An image state outside a dielectric in a pressing field

The image charge is 0.5, and its plane lies β = 3 behind the wall, so v = 0.125/(z + 3). In atomic units H = −½ d²/dz² + V on the continuum z > 0, with a hard wall at 0 and V = −v + 0.0005z. Enclose E, the lowest level.

Bounds are rounded outwards (lower ones down, upper ones up), and coefficients so as to lower each tangent and raise the parabola. Gaps and percentages come from the printed numbers.

Near 0, v ≈ 1/24 − (1/72)z, and far out v ≈ 0.125/z − 0.375/z². Since V ≥ −0.125/z, the Coulomb level with no nodes, n = 1, gives E ≥ −0.125²/(2·1²) = −1/128. V is convex in 1/z, so it lies above its tangent at z = 9, 0.00639 − 0.1109/z. Hence E ≥ 0.00639 − 0.1109²/(2·1²) ≥ 0.00024. V is concave in z², so it lies below the parabola −0.007736 + 0.00003802z² that touches at z = 13. Its frequency is ω = √0.00007604, so E ≤ −0.007736 + 1.5ω ≤ 0.005345.

The positive function ψ = z (z + 19)^(4.18) exp(−0.25z) has
  Hψ/ψ = V − 0.03125 + 0.03/z + 1.265/(z + 19) − 6.6462/(z + 19)².
Interval arithmetic shows that this exceeds 0.0027 everywhere, so by Barta's theorem E does too.
Some values, each from the unrounded v:
z | z·v | V | tangent | parabola | Hψ/ψ
0.4 | 0.0147 | −0.0366 | −0.271 | −0.00773 | 0.0547
1 | 0.0313 | −0.0308 | −0.105 | −0.00770 | 0.0146
3 | 0.0625 | −0.0193 | −0.0306 | −0.00739 | 0.00318
6 | 0.0833 | −0.0109 | −0.0121 | −0.00637 | 0.00283
9 | 0.0938 | −0.00592 | −0.00593 | −0.00466 | 0.00287
10 | 0.0962 | −0.00462 | −0.00470 | −0.00393 | 0.00285
20 | 0.109 | 0.00457 | 8.45e-4 | 0.00747 | 0.00288
30 | 0.114 | 0.0112 | 0.00269 | 0.0265 | 0.00401
60 | 0.119 | 0.0280 | 0.00454 | 0.129 | 0.0122

Temple's E ≥ ⟨H⟩ − variance/(ρ − ⟨H⟩) needs a floor ρ under all but one level. The tangent at z = 17, with n = 2, gives 0.01606 − 0.2349²/(2·2²) ≥ 0.00916. That is used as ρ. The trial φ = z (1 + 0.17z)exp(−0.17z) has Hφ = z (0.04335 − 0.0024565z)exp(−0.17z) + Vφ, so ⟨H⟩ ≈ 0.0061929 − 0.0095084 + 0.0063025 = 0.0029870, the first term being kinetic, with variance 9.80e-7. Subtracting 9.80e-7/0.00617 gives E ≥ 0.00282.

Lehmann's and Ritz's bounds from z (1 + αz)exp(−αz), with a geometric sequence of α chosen afresh in each row. The moments (uncertified) are Ritz's, and the variance is that of the mixture with the highest Temple bound. Gaps are relative to the last ⟨v⟩.
functions | first α | ratio | ⟨z⟩ | ⟨v⟩ | variance | lower | upper | gap/⟨v⟩ | seconds, given the α
1 | 0.17 | – | 12.6 | 0.00951 | 9.8e-7 | 0.00282 | 0.00299 | 0.018 | 0.01
2 | 0.12 | 1.3 | 12.2 | 0.00965 | 3.1e-7 | 0.002898 | 0.002944 | 0.0048 | 0.01
3 | 0.2 | 1.3 | 12.2 | 0.00964 | 7.6e-8 | 0.002926 | 0.002938 | 0.0012 | 0.1
5 | 0.08 | 1.5 | 12.1 | 0.00966 | 1.6e-8 | 0.0029316 | 0.0029341 | 2.6e-4 | 0.02
8 | 0.09 | 1.3 | 12.1 | 0.00966 | 2.6e-10 | 0.002933724 | 0.002933764 | 4.1e-6 | 0.03
12 | 0.1 | 1.2 | 12.1 | 0.00966 | 3.0e-13 | 0.002933761684 | 0.002933761733 | 5.1e-9 | 0.05

So 0.002933761684 ≤ E ≤ 0.002933761733. Half of the variance comes from z < 27 with one function, and from z < 35 with 12. Relative to ⟨v⟩, the earlier lower bounds fall short of the best upper one by 111% (Coulomb), 28% (tangent) and 2.4% (Barta).

Varying the pressing field:
the pressing field | tangent | parabola | lower | upper
0.000175 | −0.002903 | 0.00063 | −0.0013670 | −0.0013668
0.00035 | −0.00115 | 0.00329 | 0.0010508 | 0.0010510
0.0005 | 0.00024 | 0.005345 | 0.0029337 | 0.0029338
0.0007 | 0.00198 | 0.007879 | 0.0052644 | 0.0052646
0.0014 | 0.00745 | 0.01564 | 0.0124459 | 0.0124461